The third electron miniband of a GaAs/AlGaAs superlattice with seven layers in 30.5 nm

At zero in-plane momentum, an electron's envelope u(z) has H = −(d/dz) p (d/dz) + V, with p = (38.1/m) meV nm² for a relative mass m. These model layers repeat without end:

layer | material | d (nm) | V (meV) | m
1 | Al0.2Ga0.8As | 4 | 165 | 0.084
2 | GaAs | 5 | 0 | 0.067
3 | Al0.1Ga0.9As | 3 | 85 | 0.075
4 | Al0.3Ga0.7As | 2.5 | 250 | 0.092
5 | Al0.1Ga0.9As | 5 | 85 | 0.075
6 | Al0.4Ga0.6As | 4 | 330 | 0.1
7 | GaAs | 7 | 0 | 0.067

Enclose miniband 3 for all Bloch vectors, in meV.

All bounds are rounded outwards (lower ones down, upper ones up). Widths, gaps and percentages come from the printed bounds.

A free (Neumann) cut lets u jump, so it can only lower the levels. A hard (Dirichlet) one forces u = 0, and can only raise them. Neither leaves any dependence on the Bloch vector. Cutting all seven interfaces leaves boxes with levels V + p(jπ/d)², from j = 0 if free and j = 1 if hard. Here p ≈ 453.6, 568.7, 508.0, 414.13, 508.0, 381.0, 568.7 and pπ²/d² ≈ 279.8, 224.5, 557.1, 654.0, 200.6, 235.0, 114.5. Rounded outwards, the free levels start 0, 0, 85, 85 and the hard ones 115, 225, 286, 445.

Cutting through the middles of layers 1, 4 and 6 leaves three wells.

between layers | lowest free levels ≥ | lowest hard levels ≤
1 and 4 | 50.9, 161.5 | 62.9, 221.8
4 and 6 | 138.0, 291.1 | 167.4, 413.4
6 and 1 | 44.1, 164.4 | 53.4, 213.9

Sorted, these put miniband 3 in [138.0, 167.4] and miniband 4 above 161.5, which doesn't separate them.

Each level is certified by a count. A layer's solution with end values u and w gives ⟨H − E⟩ = a(u² + w²) − 2buw, where q = √(|E − V|/p), a = pq cot qd and b = pq/sin qd (hyperbolic if E < V). Adding these forms gives an exact Schur complement, a cyclic matrix in which neighbouring interfaces couple by −b (the last by +b if u is antiperiodic). So the levels below E number Σ ⌊qd/π⌋, over layers with E > V, plus that matrix's negative pivots (Wittrick–Williams).

By Floquet theory the bottom of miniband 3 is the third periodic level. At E = 146.9, with p and q unrounded in the later columns:

layer | E − V | q | qd | a | b
1 | −18.1 | 0.1998 | 0.799 | 136.56 | 102.17
2 | 146.9 | 0.5083 | 2.541 | −422.20 | 511.65
3 | 61.9 | 0.3491 | 1.047 | 102.38 | 204.76
4 | −103.1 | 0.4990 | 1.247 | 243.80 | 129.39
5 | 61.9 | 0.3491 | 1.745 | −31.27 | 180.06
6 | −183.1 | 0.6932 | 2.773 | 266.19 | 33.13
7 | 146.9 | 0.5083 | 3.558 | 653.82 | −714.86

From the interface before layer 1, the diagonal is 790.38, −285.64, −319.82, 346.18, 212.53, 234.92, 920.01 and the corner entry 714.86. These rounded entries have pivots 790, −299, 556, 271, 151, 19.8, 16.7, of the same signs as the exact ones, so the count is 1 + 1 = 2 and the bottom is above 146.9.

The top of miniband 3 is the third antiperiodic level. At E = 148.2:

layer | E − V | q | qd | a | b
1 | −16.8 | 0.1925 | 0.770 | 134.955 | 102.922
2 | 148.2 | 0.5105 | 2.553 | −434.443 | 522.509
3 | 63.2 | 0.3527 | 1.058 | 100.849 | 205.612
4 | −101.8 | 0.4958 | 1.239 | 242.899 | 129.774
5 | 63.2 | 0.3527 | 1.764 | −34.979 | 182.563
6 | −181.8 | 0.6908 | 2.763 | 265.288 | 33.345
7 | 148.2 | 0.5105 | 3.574 | 629.770 | −693.459

From the interface before layer 1, the diagonal is 764.725, −299.488, −333.594, 343.748, 207.920, 230.309, 895.058 and the corner entry −693.459. These rounded entries have pivots 765, −313, 538, 265, 144, −0.51, 254, of the same signs as the exact ones, so the count is 1 + 2 = 3 and the top is below 148.2.

Bisecting on the same count gives the levels for each choice of cut:

cut at | bottom ≥ | top ≤ | excess over the last row's width | time
every interface | 85 | 286 | 1.7×10⁴% | –
every barrier | 138.0 | 167.4 | 2371% | 0.5 s
middle of layer 1 only | 146.66 | 148.77 | 77% | 0.2 s on average
middle of layer 2 only | 67 | 170 | 8555% | –
middle of layer 3 only | 142.49 | 151.23 | 634% | –
middle of layer 4 only | 139.7 | 163.1 | 1866% | –
middle of layer 5 only | 141.9 | 169.0 | 2177% | –
middle of layer 6 only | 145.68 | 149.72 | 239% | –
middle of layer 7 only | 58.9 | 158.2 | 8245% | –
no cut | 146.98 | 148.17 | – | 0.1 s

The free cut in layer 4 loses about 7.3 at the bottom. Adding γu² just after it and subtracting γu² just before it changes nothing in the uncut crystal, but makes the bound 144.21 at γ = 58, 146.84 at γ = 120 and 99.70 at γ = 230 meV nm. These γ are chosen from the uncut crystal's edge state, as about half, once and twice its p(du/dz)/u ≈ 116 there.

With no cut, the bottom is also at most 146.99 and the top at least 148.16, so the width lies in [1.17, 1.19]. Miniband 2 ends in [58.39, 58.40], so the gap below lies in [88.58, 88.60]. Miniband 4 starts in [170.72, 170.73], so the gap above lies in [22.55, 22.57].